A particle in a heptomino

· A B C D E
F G · · · ·

A to G are unit squares. Bound the lowest eigenvalue λ of the continuum −∇² in the lettered region, with ψ = 0 on its walls. Then bound the probabilities of some well-occupied squares.

Bounds, including those on probabilities, are rounded outwards (lower ones down, upper ones up). Gaps and the probabilities' ranges come from the printed bounds.

Enlarging the region lowers λ, so the enclosing 6×2 box gives λ ≥ π²(1/36 + 1/4) ≥ 2.741. Rounding it into a disc of the same area 7 also lowers it (Faber–Krahn), so λ ≥ 2.4048²π/7 ≥ 2.595. Along a wall-to-wall chord of length ℓ, the kinetic energy is at least π²/ℓ² per unit probability. Summed over the axis-parallel chords through a point, 1/ℓ² is 1/25 + 1/4 = 29/100 in A; 1/4 + 1/4 = 1/2 in G; 1/25 + 1 = 26/25 in B, C, D and E; 1/4 + 1 = 5/4 in F. So λ ≥ 29π²/100 ≥ 2.862.

The inscribed 5×1 rectangle ABCDE gives λ ≤ 26π²/25 ≤ 10.27. A better trial state mixes the normalized ground states of three rectangles, each extended by zero: u₁ on ABCDE (5×1, level 10.27), u₂ on AG (1×2, level 12.34) and u₃ on FG (2×1, level 12.34). Where they overlap, (∫uᵢuⱼ, ∫∇uᵢ·∇uⱼ) is (0.104, 0.300) for u₁u₂; (0.360, 1.78) for u₂u₃. These are rounded to the safe side, and ψ = 5u₁ + 3u₂ + 2u₃ has ∫ψ² ≥ 45.44 and ∫|∇ψ|² ≤ 447.53, so λ ≤ 9.849.

Hersch's method gives each shared edge its own number p, and adds p∫ψ² over that edge to the energy on one side and −p∫ψ² on the other, which changes nothing in total. Each square then separates into intervals with these Robin coefficients at their ends (∞ at walls), and λ is at least the lowest square's level. The table gives each interval's two coefficients and its ground state, with rounded constants and coordinates measured within the square, and adds up the exact levels, each rounded down.

square | x ends: ground state | y ends: ground state | level ≥
A | (∞, 1.6): sin(2.20x) | (0, ∞): cos(πy/2) | 4.83 + 2.46 = 7.29
B | (−1.6, 1.6): exp(−1.6x) | (∞, ∞): sin(πy) | −2.56 + 9.86 = 7.30
C | (−1.6, 1.6): exp(−1.6x) | (∞, ∞): sin(πy) | −2.56 + 9.86 = 7.30
D | (−1.6, 1.7): sinh(1.60(1−x) + 1.7) | (∞, ∞): sin(πy) | −2.55 + 9.86 = 7.31
E | (−1.7, ∞): sinh(1.55(1−x)) | (∞, ∞): sin(πy) | −2.42 + 9.86 = 7.44
F | (∞, −1.7): sinh(1.55x) | (∞, ∞): sin(πy) | −2.42 + 9.86 = 7.44
G | (1.7, ∞): sin(2.22(1−x)) | (∞, 0): sin(πy/2) | 4.94 + 2.46 = 7.40

Hence λ ≥ 7.29, set by A. Subdividing tightens this. Each row below uses the optimal p on its grid for the lower bound, and Rayleigh–Ritz with piecewise biquadratic functions for the upper one. Graded parts grow as 1:3:5:… from both ends.

parts per side | numbers p | functions | lower | upper | gap/upper | time
1 | 6 | 13 | 7.36 | 8.85 | 17% | 7 ms
2 equal | 40 | 81 | 7.88 | 8.71 | 9.5% | 10 ms
4 equal | 192 | 385 | 8.25 | 8.63 | 4.4% | 20 ms
8 equal | 832 | 1665 | 8.43 | 8.61 | 2.1% | 60 ms
8 graded | 832 | 1665 | 8.503 | 8.589 | 1.0% | 60 ms
16 graded | 3456 | 6913 | 8.561 | 8.586 | 0.29% | 0.3 s

The certificate's 7.29 closes 77% of the gap between the chords' 2.862 and the upper bound 8.586.

Add a potential ±v where the ground state has probability P. As a trial state it gives λ(±v) ≤ λ ± vP, so with λ ≤ 8.586, Hersch's lower bounds on λ(+v) and λ(−v) confine P.

place | v | λ(+v) ≥ | λ(−v) ≥ | proved range of P | best trial state
A | 1 | 8.921 | 8.106 | 33.5% to 48.0% | 40.8%
G | 1 | 8.881 | 8.129 | 29.5% to 45.7% | 37.5%
B | 2 | 8.733 | 8.168 | 7.3% to 20.9% | 12.8%
F | 2 | 8.664 | 8.344 | 3.9% to 12.1% | 7.5%